The two lowest ¹P° levels of C⁴⁺, with all forces screened at κ = 0.4

Two electrons move in continuous space around a fixed nucleus of charge 6. In atomic units,
H = p₁²/2 + p₂²/2 − 6exp(−0.4r₁)/r₁ − 6exp(−0.4r₂)/r₂ + exp(−0.4r₁₂)/r₁₂.
The ¹P° sector has L = 1, odd parity and symmetry in the positions of 1 and 2. Its continuum starts at E∞, the screened 1s energy of C⁵⁺. Enclose its lowest levels E₁ ≤ E₂, relative to the binding energies Bₖ = E∞ − Eₖ, taking the bound on E₃ from a homotopy.

Bounds and the final ranges are rounded outwards (lower ends down, upper ends up). Gaps and shortfalls come from the printed numbers, unless stated otherwise.

The start. Dropping exp(−0.4r₁₂)/r₁₂ leaves H(0), two electrons in −6exp(−0.4r)/r. Counting nodes in interval arithmetic gives −15.71510149 ≤ E∞ ≤ −15.71510148. Every other orbital lies above −2.6, and twice that exceeds E∞, so below E∞ one electron stays in 1s. Screening raises a level by between 0 and 2.4:
orbital | Coulomb | screened ≥ | Coulomb + 2.4
2p | −4.5000 | −2.4590 | −2.1000
3p | −2.0000 | −0.3951 | 0.4000
There is no 4p level below −0.005.
Adding E∞, the lowest ¹P° levels of H(0) are at least −18.1742 (1s2p), −16.1103 (1s3p) and −15.7202 (all the rest).

The homotopy. H(t) = H(0) + t exp(−0.4r₁₂)/r₁₂ increases with t, so E₃ ≥ −15.7202, which is H(0)'s bound, holds at t = 1 too, with no intermediate step.

Temple and Lehmann. Take the bound on E₃ as ρ = −15.7202. No level lies between E₂ and ρ, so (H − E₂)(H + 15.7202) ≥ 0. Any ψ with ⟨H⟩ < −15.7202 and variance σ² then gives E₂ ≥ ⟨H⟩ − σ²/(−15.7202 − ⟨H⟩). Temple's bound uses the second Rayleigh–Ritz function, and Lehmann's the function that maximizes the right-hand side, among
ψ = [w₂P(Ω) + w₁P(Ω − 2)] exp(−6r₁ − 1.7r₂) + w₂P(Ω − 2) exp(−9r₁ − 9r₂) + (1 ↔ 2),
where wⱼ = xⱼ + iyⱼ, and each P(n) is any polynomial of degree n in r₁, r₂, r₁₂ (absent for n < 0). The table gives the Ritz upper bound, that function's variance, the two lower bounds, and the gap from Lehmann to Ritz.
Ω | terms | Ritz | σ² | Temple | Lehmann | gap/B₂ | seconds
1 | 4 | −15.7839 | 0.235 | −19.5 | −17.4 | 11 | 0.02
2 | 12 | −15.8424 | 0.148 | −17.1 | −16.40 | 3.6 | 0.07
3 | 28 | −15.8632 | 0.0600 | −16.29 | −15.99 | 0.83 | 0.1
4 | 55 | −15.8673 | 0.0154 | −15.98 | −15.886 | 0.12 | 0.2
5 | 96 | −15.8682 | 0.00484 | −15.901 | −15.8713 | 0.020 | 0.6
6 | 154 | −15.86846 | 0.00102 | −15.8754 | −15.86881 | 0.0023 | 5
Interval arithmetic certifies −15.86881 ≤ E₂ ≤ −15.86846, and the upper bound gives the scale B₂ ≈ 0.1534.

A certificate of 9 terms:
ψ = (1 − 0.96r₂ + 0.13r₁₂ + 0.28r₂² − 0.067r₁₂² − 0.13r₂³ + 0.0097r₁₂³) w₂ exp(−6r₁ − 1.7r₂) + (−0.95r₂ + 0.98r₁₂) w₂ exp(−9r₁ − 9r₂) + (1 ↔ 2)
has ⟨H⟩ ≈ −15.862 and σ² ≈ 0.0279. Subtracting 0.0279/0.1418 gives E₂ ≥ −16.06, which is 1.2 B₂ short of the upper bound. Refitting without each term in turn, with unrounded coefficients, multiplies the shortfall by 4.2, 3.0, 1.6, 1.4, 1.4, 2.6, 1.2, 1.1, 1.3.

What mattered for E₂. With the space at Ω = 5 restricted in one way at a time, the unrounded bounds lie this far from the unrounded Ritz value at Ω = 6, in units of B₂:
restriction | terms | Ritz above | Lehmann below
full space | 96 | 0.0013 | 0.018
without exp(−9r₁ − 9r₂) | 76 | 0.0023 | 0.13
no r₁₂ in P | 41 | 0.0069 | 1.5
even powers of r₁₂ in P | 60 | 0.0028 | 1.1
P linear in r₁₂ | 68 | 0.0014 | 0.18
P quadratic in r₁₂ | 84 | 0.0013 | 0.029
only the factor w₂ | 76 | 0.0013 | 0.023

Level 1. The lower bound on E₂, rounded down, now serves as ρ = −15.87, with
ψ = [w₂P(Ω) + w₁P(Ω − 2)] exp(−6r₁ − 3.2r₂) + w₂P(Ω − 2) exp(−9r₁ − 9r₂) + (1 ↔ 2).
Ω | terms | Ritz | σ² | Temple | Lehmann | gap/B₁ | seconds
0 | 1 | −16.8 | 2.91 | −20.0 | −20.0 | 2.2 | 0.01
1 | 4 | −17.125 | 0.521 | −17.55 | −17.40 | 0.19 | 0.02
2 | 12 | −17.160 | 0.0985 | −17.237 | −17.187 | 0.019 | 0.07
3 | 28 | −17.1635 | 0.0144 | −17.175 | −17.1675 | 0.0028 | 0.1
4 | 55 | −17.16374 | 0.00165 | −17.1651 | −17.16429 | 3.8e-4 | 0.3
5 | 96 | −17.163763 | 1.78e-4 | −17.16391 | −17.163827 | 4.4e-5 | 0.7
6 | 154 | −17.1637641 | 1.65e-5 | −17.163777 | −17.1637705 | 4.4e-6 | 3
At Ω = 2, by the unrounded values, Lehmann gives up about 0.0032 in ⟨H⟩ to cut σ² from 0.0985 to 0.0380. So −17.1637705 ≤ E₁ ≤ −17.1637641, and the upper bound gives the scale B₁ ≈ 1.449.

A certificate of 8 terms:
ψ = (1 + 0.69r₂ + 0.4r₁₂ − 0.33r₁r₂ + 0.34r₁r₁₂ − 0.29r₁₂² + 0.48r₂³ + 0.072r₁₂³) w₂ exp(−6r₁ − 3.2r₂) + (1 ↔ 2)
has ⟨H⟩ ≈ −17.1606 and σ² ≈ 0.0295. Subtracting 0.0295/1.2906 gives E₁ ≥ −17.184, which is 0.014 B₁ short of the upper bound. Refitted without each term in turn, the shortfall grows by factors of 41, 7.3, 4.8, 2.0, 2.1, 2.4, 5.6, 1.5.

Uncertified moments of three trial functions for E₁, where a cusp is the mean logarithmic slope of ψ at contact:
function | Ritz, Ω = 2 | Lehmann, Ω = 2 | Ritz, Ω = 6
⟨r₁⟩ = ⟨r₂⟩ | 0.6568 | 0.6413 | 0.6656
⟨r₁₂⟩ | 1.085 | 1.055 | 1.102
⟨1/r₁₂⟩ | 1.199 | 1.225 | 1.190
cusp in r₁ (Kato's value: −6) | −6.002 | −5.997 | −6.000

What follows. One unit of energy is about 27.211 eV, and the approximate values come from the lower ends. The last 2 columns show how far each lower bound falls short of the best upper one, divided by that level's scale.
k | Bₖ | ≈ Bₖ in eV | H(0) | Lehmann
1 | 1.4486626 to 1.4486691 | 39.4 | 0.70 | 4.4e-6
2 | 0.15335 to 0.15371 | 4.17 | 1.6 | 0.0023
Any third ¹P° level is bound by at most 0.0051.